Onsager's lower bound for Bh¹⁴⁺

The bohrium ion Bh¹⁴⁺ has 93 electrons and a fixed nucleus, with H = Σᵢ(−½∇ᵢ² − 107/rᵢ) + W (continuum, nonrelativistic, atomic units), where W sums 1/rᵢⱼ over 4278 pairs. Bound its lowest energy E by replacing W with a one-electron potential.

Bounds are rounded outwards (lower ones down, upper ones up). Gaps and percentages come from the printed numbers.

The Hartree–Fock determinant [Xe] 4f¹⁴ 5d¹⁰ 5f¹⁴ 6s ²S gives E ≤ −36677. Its repulsion, 12851, is a spherical Hartree energy of 13397 less X = 546 for exchange and self-interaction. Dropping W leaves hydrogenic shells with 2, 8, 18, 32 and 33 electrons, so E ≥ −107²(2/2 + 8/8 + 18/18 + 32/32 + 33/50) ≥ −53353.

Smear each electron into a unit cloud ∝ exp(−|x − xᵢ|²/s²). By Newton's theorem two clouds repel by at most 1/rᵢⱼ, and the 93 clouds minus any screening charge σ have positive Coulomb energy, a square that we drop. If σ is a sum of Gaussians with charges q and radii a,

W ≥ Σᵢu(rᵢ) − D,  u(r) = Σq erf(r/√(a² + s²))/r − 1/(√(2π)s),  D = ΣΣqq′/√(π(a² + a′²)).

The electrons are now independent, so E is at least the sum of the 93 lowest levels of −½∇² − 107/r + u, less D. One Gaussian, with q = 74.3, a = 0.19 and s = 0.048, makes u = 74.3 erf(r/√0.038404)/r − 1/(0.048√(2π)) and D = 74.3²/(0.19√(2π)) ≤ 11591.36. Sturm counts bound the levels from below, per electron: 1s² −5305.98, 2s² −1024.76, 2p⁶ −1021.09, 3s² −275.80, 3p⁶ −269.12, 3d¹⁰ −254.93, 4s² −90.28, 4p⁶ −84.60, 4d¹⁰ −72.33, 4f¹⁴ −51.18, 5s² −49.36, 5p⁶ −46.95, 5d¹⁰ −42.14, 5f¹⁴ −34.91, 6s −33.30, so E ≥ −26955.48 − 11591.36 ≥ −38547.

Mean radii run from 0.014 to 1.2, so let each electron take, at each r, the allowed s that makes u largest. Each row refits the parameters (the first four rows start from the later ones), and its gap is measured from −36677.

Gaussians in σ | total charge | allowed widths | E ≥ | gap | gap/X | seconds
1 | 74.3 | 0.048 | −38547 | 1870 | 3.42 | 1
5 | 92.83 | 0.038 | −37806 | 1129 | 2.07 | 1
5 | 92.8 | 0.023, 0.079 | −37413 | 736 | 1.35 | 1
5 | 92.5 | 0.017, 0.044, 0.12 | −37310 | 633 | 1.16 | 2
1 | 70.9 | all | −38222 | 1545 | 2.83 | 0.7
2 | 85.9 | all | −37346 | 669 | 1.23 | 1
3 | 91.6 | all | −37225 | 548 | 1.00 | 2
4 | 92.3 | all | −37209 | 532 | 0.974 | 3
5 | 92.6 | all | −37207 | 530 | 0.971 | 4

Of the first row's gap, more Gaussians alone remove 40%, free widths alone 17%, and both 72%.

With the single width 0.038, (q, a) = (0.73, 0.037), (4.4, 0.046), (13.4, 0.082), (34.4, 0.2), (39.9, 0.58) gives D ≤ 12723.64 and, per electron, the lower bounds 1s² −5205.40, 2s² −958.35, 2p⁶ −945.71, 3s² −262.77, 3p⁶ −252.03, 3d¹⁰ −227.78, 4s² −83.82, 4p⁶ −78.05, 4d¹⁰ −66.02, 4f¹⁴ −48.11, 5s² −32.94, 5p⁶ −30.42, 5d¹⁰ −25.56, 6s² −19.67, 5f¹³ −19.38, so E ≥ −25082.24 − 12723.64 ≥ −37806.

The last row's (q, a) = (1.5, 0.013), (5, 0.035), (14.3, 0.086), (32.6, 0.21), (39.2, 0.56) gives D ≤ 13274.39 (the unrounded sum of self-energies near 69.0, 285, 949, 2019, 1095 and cross terms near 227, 278, 262, 118, 869, 864, 394, 2318, 1116, 2411). At a few radii, with one term for each Gaussian and the smeared electron's self-energy last, adding the terms as rounded:

r | best s | u(r) | screened charge 107 − ru
0.01 | 0.010 | 92 + 151 + 186 + 175 + 79 − 40 = 643 | 100.6
0.03 | 0.016 | 48 + 122 + 177 + 173 + 79 − 25 = 574 | 89.8
0.1 | 0.034 | 15.0 + 49.8 + 125.0 + 161.0 + 78.0 − 11.7 = 417.1 | 65.3
0.3 | 0.081 | 5.0 + 16.7 + 47.7 + 102.2 + 71.4 − 4.9 = 238.1 | 35.6
1 | 0.30 | 1.50 + 5.00 + 14.30 + 32.60 + 38.18 − 1.33 = 90.25 | 16.8
3 | 1.2 | 0.50 + 1.67 + 4.76 + 10.86 + 13.05 − 0.33 = 30.51 | 15.5

Its lowest levels, beside those of the bare nucleus:

subshell | electrons | −107²/2n² | level ≥ | running sum
1s | 2 | −5725 | −5096.82 | −10193.64
2s | 2 | −1431 | −925.49 | −12044.62
2p | 6 | −1431 | −902.41 | −17459.08
3s | 2 | −636 | −254.30 | −17967.68
3p | 6 | −636 | −242.14 | −19420.52
3d | 10 | −636 | −218.82 | −21608.72
4s | 2 | −358 | −77.15 | −21763.02
4p | 6 | −358 | −71.13 | −22189.80
4d | 10 | −358 | −59.63 | −22786.10
4f | 14 | −358 | −43.41 | −23393.84
5s | 2 | −229 | −25.26 | −23444.36
5p | 6 | −229 | −22.64 | −23580.20
5d | 10 | −229 | −17.82 | −23758.40
5f | 14 | −229 | −11.66 | −23921.64
6s | 1 | −159 | −10.86 | −23932.50

So E ≥ −23932.50 − 13274.39 ≥ −37207, and the gap of 530 is 1.4% of the upper bound's size and 4.1% of the repulsion. Deleting each Gaussian in turn, without refitting, costs 69, 369, 1397, 2834 and 1268.

Evaluating each step in the determinant splits the gap (uncertified):

source | first row | last row
smearing | 726 | 230
square: clouds about their mean | 432 | 294
square: that mean minus σ | 617 | 2
the rest: orbital relaxation, mesh and rounding | 95 | 4

The hole energy, u minus the potential of σ, stands in for exchange. Per electron:

orbital | ⟨r⟩ | s there | exchange | hole energy | ratio
1s | 0.014 | 0.011 | −37.8 | −57.7 | 1.5
2s | 0.059 | 0.024 | −16.0 | −27.8 | 1.7
2p | 0.049 | 0.021 | −16.0 | −30.8 | 1.9
3s | 0.14 | 0.043 | −8.49 | −15.3 | 1.8
3p | 0.14 | 0.043 | −8.36 | −16.1 | 1.9
3d | 0.12 | 0.038 | −8.25 | −17.1 | 2.1
4s | 0.30 | 0.081 | −4.65 | −8.54 | 1.8
4p | 0.30 | 0.081 | −4.50 | −8.71 | 1.9
4d | 0.29 | 0.079 | −4.25 | −8.83 | 2.1
4f | 0.27 | 0.074 | −3.91 | −8.92 | 2.3
5s | 0.59 | 0.16 | −2.38 | −4.43 | 1.9
5p | 0.61 | 0.17 | −2.23 | −4.35 | 2.0
5d | 0.65 | 0.18 | −1.95 | −4.09 | 2.1
5f | 0.75 | 0.21 | −1.44 | −3.49 | 2.4
6s | 1.2 | 0.39 | −0.664 | −1.91 | 2.9

Summed over the determinant's electrons, hole energies overshoot exchange by 40, 112, 149, 149, 67 and 1.2 in shells n = 1, 2, 3, 4, 5 and 6. The gap is 53 times the 6s orbital's binding energy, 9.99, far too coarse for ionization energies.